Weighted clusters for the spin-1/2 Heisenberg model in a field on a six-coordinated hexagonal net, J = (1, 1, 1), h = 1.5

Spins 1/2 sit on an infinite six-coordinated hexagonal net. Its 3D cell has six sites (A1 to A6), and A6(0,0,1) is A6 shifted by (0,0,1) cells. Each cell's 18 bonds form three symmetry classes:
class 1, J₁ = 1: A1–A6, A1–A6(0,0,1), A2–A4, A2–A4(0,0,1), A3–A5, A3–A5(0,0,1) (making chains)
class 2, J₂ = 1: A1–A3, A1–A4(0,0,1), A2–A5(0,−1,1), A2–A6(−1,−1,0), A3–A4, A5–A6(−1,0,0) (making chains)
class 3, J₃ = 1: A1–A2, A1–A5(1,0,1), A2–A3(0,−1,0), A3–A6, A4–A5, A4–A6(−1,−1,0) (making chains)
H = Σ J Sᵢ·Sⱼ − h Σ Sᶻᵢ counts each bond once, with h = 1.5 and ħ = 1. Bound the ground-state energy per site, e.

Bounds are rounded outwards (lower ones down, upper ones up), and a tiny safety margin can shift even round values. Gaps and percentages come from the printed numbers.

Let c₁, c₂, c₃ be the means of ⟨S·S⟩ over each class and m that of ⟨Sᶻ⟩ over the sites. Then e = c₁ + c₂ + c₃ − 1.5 m. Let each bond take the field 0.25 |J| from each end. One bond splits by its total Sᶻ, with levels −0.75, 0.25, 0, 0.5. Term by term, e ≥ −3 × 0.75 = −2.2500.

Any state bounds e from above. These repeat a unit along the given cell vectors, perhaps with commuting or disjoint gates on top, so that interval arithmetic can evaluate them on the infinite lattice.
optimized unit | repeated by | e ≤
18 unentangled spins | (2,1,0) (1,2,0) (0,0,1) | −0.5 + 10⁻⁶
18 spins with 54 commuting gates exp(−iθSᶻSᶻ), one a bond, in local axes | (2,1,0) (1,2,0) (0,0,1) | −0.6533
one 15-site and one 3-site cluster | (2,1,0) (1,2,0) (0,0,1) | −0.5963
one 15-site and one 3-site cluster joined by three 4-site and two 3-site gates | (2,1,0) (1,2,0) (0,0,1) | −0.6411

For Anderson's cluster bound, spread one cell's total couplings, 6 for c₁, 6 for c₂, 6 for c₃ and −9 for m, over the matching terms in a cluster, to make an operator W. Averaged over its symmetry copies, ⟨W⟩ = 6e in the ground state, so e ≥ λ/6 for its lowest eigenvalue λ. The weights can be tuned, and other terms added with weights that cancel over equivalent places, since neither changes that average. These are six of 50 clusters tried with tuned weights, each the best trade-off of bound and simplicity in its size range, except V, picked as a weaker contrast:
I, A1 with four of its six neighbours: A1, A3, A6, A4(0,0,1), A2
II, A1 with its six neighbours: A1, A3, A6, A4(0,0,1), A2, A6(0,0,1), A5(1,0,1)
III, A1 with its six neighbours and two further sites: A1, A3, A6, A4(0,0,1), A2, A6(0,0,1), A5(1,0,1), A3(0,0,1), A5(0,0,1)
IV, a square with eight of its twelve neighbours: A1, A2, A4, A3, A4(0,0,1), A6, A1(0,0,−1), A5(0,0,1), A6(−1,−1,0), A5, A2(0,0,−1), A2(0,1,0)
V, A1 with its six neighbours and five further sites: A1, A3, A6, A4(0,0,1), A2, A6(0,0,1), A5(1,0,1), A3(0,0,1), A5(0,0,1), A4, A1(0,0,−1), A1(0,0,1)
VI, a square with nine of its twelve neighbours: A1, A2, A4, A3, A4(0,0,1), A6, A1(0,0,−1), A5(0,0,1), A6(−1,−1,0), A5, A2(0,0,−1), A2(0,1,0), A3(0,−1,0)

The table has certified lower bounds on e, with the number of free weights in brackets. The gap is from a row's best bound to the best trial state's energy, relative to that energy's magnitude, 0.6533.
cluster | sites | bonds by class | equal weights | tuned weights | added pair terms | added three-site terms | gap | seconds
I | 5 | 2+2+2 | −0.9501 | −0.8823 (7) | −0.8819 (13) | −0.8819 (17) | 35% | 0.2
II | 7 | 3+3+3 | −0.9524 | −0.7969 (12) | −0.7968 (28) | −0.7854 (36) | 20% | 0.4
III | 9 | 5+4+5 | −0.9819 | −0.7873 (19) | −0.7703 (61) | −0.7617 (165) | 17% | 6
IV | 12 | 7+6+7 | −0.9249 | −0.7627 (28) | −0.7516 (114) | not run | 15% | 14
V | 12 | 8+7+5 | −0.9780 | −0.7801 (28) | −0.7630 (118) | not run | 17% | 20
VI | 13 | 7+6+8 | −0.9647 | −0.7612 (30) | not run | not run | 17% | 9
On IV, tuned weights close 60% of the gap from −0.9249 and added pair terms 4.1%.

Number the sites of II from 1 to 7. Each row's terms share its weight evenly.
for | terms | equal weight | mean in a ground state of that W | tuned weight
c₁ | 1–3 | 2 | −0.333 | 2.467
c₁ | 1–6 | 2 | −0.333 | 2.467
c₁ | 4–5 | 2 | 0.250 | 1.066
c₂ | 1–2 | 2 | −0.333 | 2.467
c₂ | 1–4 | 2 | −0.333 | 2.467
c₂ | 6–7 | 2 | 0.250 | 1.066
c₃ | 1–5 | 2 | −0.333 | 2.467
c₃ | 1–7 | 2 | −0.333 | 2.467
c₃ | 2–3 | 2 | 0.250 | 1.066
m | 1 | −9/7 | −0.357 | −4.768
m | 2 | −9/7 | 0.476 | −0.705
m | 3 | −9/7 | 0.476 | −0.705
m | 4 | −9/7 | 0.476 | −0.705
m | 5 | −9/7 | 0.476 | −0.705
m | 6 | −9/7 | 0.476 | −0.707
m | 7 | −9/7 | 0.476 | −0.705
Equal weights let m be −0.357 on site 1 but 0.476 on the equivalent site 6. Tuning gives these two terms the weights −4.8 and −0.71, and both means become 0.185 in a mixture of the tuned W's lowest states. For total Sᶻ = −3/2, −1/2, 1/2, 3/2, 5/2, W's lowest levels are −4.4251, −4.7679, −4.7825, −4.7801, −4.7801, and no other sector goes below the least of them. With these rounded weights, interval Cholesky factorization proves W ≥ −4.7826, so e ≥ −0.7971. The table's −0.7969 comes from a separate certificate, with the weights tuned to seven decimals.

The best lower bound is the table's entry for IV with added pair terms, whose certificate isn't printed. So −0.7516 ≤ e ≤ −0.6533, which is 0.1533 to 0.2516 below the unentangled state's −0.5. Diagonalizing 12 sites with periods (1,1,−1) (1,0,0) (0,1,1) gives an uncertified −0.6361, which the upper bound rules out for the infinite lattice.
uncertified mean | optimum of cluster IV | best trial state | difference × coefficient in e
c₁ | −0.1614 | −0.1357 | 0.0257
c₂ | −0.1705 | −0.1357 | 0.0348
c₃ | −0.1988 | −0.1357 | 0.0631
m | 0.1472 | 0.1642 | −0.0255
The last column adds up to 0.0981, which differs from cluster IV's gap of 0.0983 owing to rounding.

Retuning cluster IV, without added terms, at other values of h gives these bounds, beside its uncertified means:
h | e ≥ | c₁ | c₂ | c₃ | m
0 | −0.6401 | −0.21 | −0.20 | −0.24 | 0.00
0.5 | −0.6549 | −0.20 | −0.18 | −0.24 | 0.06
1 | −0.6969 | −0.17 | −0.17 | −0.25 | 0.11
2 | −0.8483 | −0.15 | −0.15 | −0.17 | 0.18
2.5 | −0.9470 | −0.12 | −0.14 | −0.15 | 0.21
3.5 | −1.1912 | −0.07 | −0.08 | −0.09 | 0.27
Used as a trial state at another h, the original ground state has energy e + (−m)(h − 1.5), which can't be below that row's bound. Since e ≤ −0.6533, h = 3.5 gives m ≤ (−1.1912 + 0.6533)/(−2) ≤ 0.269 and h = 0 gives m ≥ (−0.6401 + 0.6533)/1.5 ≥ 0.008.